The order of the low levels of CHeH⁷⁺ (line with spacings R and 3R/2, R = 0.8 bohr)

Two electrons move in the continuum around fixed nuclei: C, H and He lie on a line in that order, with spacings R and 3R/2, where R = 0.8. In atomic units Ĥ = h₁ + h₂ + 1/r₁₂, with h = −∇²/2 − 6/r_C − 1/r_H − 2/r_He. Energies omit the nuclear repulsion, 6/0.8 + 2/1.2 + 12/2 ≈ 15.167. The point group is C∞v, of whose rotations about the z axis only multiples of 45° are used to sort the states. Levels are numbered 1¹Σ⁺, 2¹Σ⁺, … in each sector. How much of their order can be proved?

Bounds are rounded outwards (lower ones down, upper ones up). Gaps come from the printed numbers.

The states of h below −2.61 are counted by the eigenvalues above 1 of its Birman–Schwinger kernel. Expanding that in 1518 Sturmians, with a bound on the rest, shows that eigenvalue number 19 is at most 0.959, so there are only 18: 8×σ + 4×π + δ. Gaussian orbitals |i⟩ approximate those, and 7×σ + 3×π + δ more allow for correlation. Bounds on their residuals prove h ≥ Σ eᵢ|i⟩⟨i| − 2.61(1 − P), where P projects on all 33. These are the main ones used below, with their radius about the centre of charge, their mean inverse distance from each kind of centre (which shows where they sit) and their e:

orbital | √⟨r²⟩ | ⟨1/r_C⟩ | ⟨1/r_H⟩ | ⟨1/r_He⟩ | e
1σ | 0.600 | 6.00 | 1.26 | 0.50 | −20.262
2σ | 0.741 | 1.48 | 2.08 | 0.79 | −7.763
1π | 0.964 | 1.55 | 1.07 | 0.51 | −6.508
3σ | 1.28 | 1.55 | 0.79 | 0.44 | −6.064
4σ | 1.5 | 0.76 | 0.96 | 1.99 | −5.665
2π | 1.5 | 0.78 | 0.87 | 0.72 | −4.025
5σ | 1.7 | 0.79 | 0.99 | 0.55 | −3.771
1δ | 1.6 | 0.76 | 0.71 | 0.47 | −3.525

Without repulsion a configuration has its bare energy, the sum of its e. A state with an electron outside P is only known to lie above −20.262 − 2.61 = −22.872, a ceiling on every bound from these orbitals. Bazley's projection restores part of the repulsion: by Cauchy–Schwarz, 1/r₁₂ is at least the operator that is (Q r₁₂ Q)⁻¹ on a set Q of configurations and 0 elsewhere, so that replacement lowers every level. Here Q holds all 1089 products, and the true Ĥ in the same space gives upper bounds (33 s). Each gap is relative to the level's distance below the one-electron ion at −20.258.

level | leading configuration (uncertified) | its bare energy | lower | upper | gap
1¹Σ⁺ | (1σ)² 99% | −20.262 − 20.262 = −40.524 | −37.183 | −36.917 | 1.6%
1³Σ⁺ | 1σ 2σ 96% | −20.262 − 7.763 = −28.025 | −26.854 | −26.840 | 0.21%
2¹Σ⁺ | 1σ 2σ 93% | −20.262 − 7.763 = −28.025 | −26.727 | −26.687 | 0.62%
1³Π | 1σ 1π 98% | −20.262 − 6.508 = −26.770 | −25.455 | −25.435 | 0.39%
1¹Π | 1σ 1π 96% | −20.262 − 6.508 = −26.770 | −25.332 | −25.287 | 0.89%
2³Σ⁺ | 1σ 4σ 94% | −20.262 − 5.665 = −25.927 | −25.255 | −25.242 | 0.26%
3¹Σ⁺ | 1σ 4σ 88% | −20.262 − 5.665 = −25.927 | −25.198 | −25.169 | 0.59%
3³Σ⁺ | 1σ 3σ 96% | −20.262 − 6.064 = −26.326 | −25.125 | −25.109 | 0.33%
4¹Σ⁺ | 1σ 3σ 91% | −20.262 − 6.064 = −26.326 | −24.966 | −24.916 | 1.1%
2³Π | 1σ 2π 96% | −20.262 − 4.025 = −24.287 | −23.581 | −23.550 | 0.94%
2¹Π | 1σ 2π 95% | −20.262 − 4.025 = −24.287 | −23.560 | −23.520 | 1.2%
4³Σ⁺ | 1σ 5σ 93% | −20.262 − 3.771 = −24.033 | −23.329 | −23.298 | 1.0%
5¹Σ⁺ | 1σ 5σ 93% | −20.262 − 3.771 = −24.033 | −23.317 | −23.281 | 1.2%
1³Δ | 1σ 1δ over 99% | −20.262 − 3.525 = −23.787 | −23.091 | −23.035 | 2.0%
1¹Δ | 1σ 1δ over 99% | −20.262 − 3.525 = −23.787 | −23.089 | −23.032 | 2.1%

The same calculation puts every other level at −22.882 or above, so exactly 5·1 + 3·2 + 4·3 + 3·6 = 41 states lie lower, counting each level's spin and spatial degeneracy. The proved order is 1¹Σ⁺ < 1³Σ⁺ < 2¹Σ⁺ < 1³Π < 1¹Π < 2³Σ⁺ < 3¹Σ⁺ < 3³Σ⁺ < 4¹Σ⁺ < {2³Π, 2¹Π} < {4³Σ⁺, 5¹Σ⁺} < {1³Δ, 1¹Δ}, with overlapping enclosures in braces. Repulsion puts 3¹Σ⁺ below 4¹Σ⁺, although 1σ 4σ starts 0.399 above 1σ 3σ.

Separate Temple–Lehmann bounds with correlated Gaussians narrow 1¹Σ⁺ to [−36.9266974, −36.9266800], 1³Σ⁺ to [−26.842406, −26.841842], 2¹Σ⁺ to [−26.6929, −26.6894], 1³Π to [−25.438323, −25.437651], 3¹Σ⁺ to [−25.1804, −25.1714] and 4¹Σ⁺ to [−24.9251, −24.9204].

Where one configuration makes up at least half of both a triplet and a singlet of the same symmetry, the best of these enclosures test Hund's rule. The means are those of the pure configuration in each spin:

configuration | levels | ⟨r₁₂⟩ | ⟨1/r₁₂⟩ | singlet − triplet | lower level
1σ 2σ | 1³Σ⁺, 2¹Σ⁺ | 0.960, 0.925 | 1.25, 1.48 | [0.148942, 0.153006] | triplet
1σ 1π | 1³Π, 1¹Π | 0.864, 0.816 | 1.40, 1.62 | [0.105651, 0.151323] | triplet
1σ 4σ | 2³Σ⁺, 3¹Σ⁺ | 1.81, 1.80 | 0.674, 0.742 | [0.0616, 0.0836] | triplet
1σ 3σ | 3³Σ⁺, 4¹Σ⁺ | 0.963, 0.934 | 1.25, 1.50 | [0.1839, 0.2046] | triplet
1σ 2π | 2³Π, 2¹Π | 1.61, 1.60 | 0.755, 0.787 | [−0.010, 0.061] | undecided
1σ 5σ | 4³Σ⁺, 5¹Σ⁺ | 1.58, 1.58 | 0.773, 0.789 | [−0.019, 0.048] | undecided
1σ 1δ | 1³Δ, 1¹Δ | 1.53, 1.53 | 0.758, 0.763 | [−0.054, 0.059] | undecided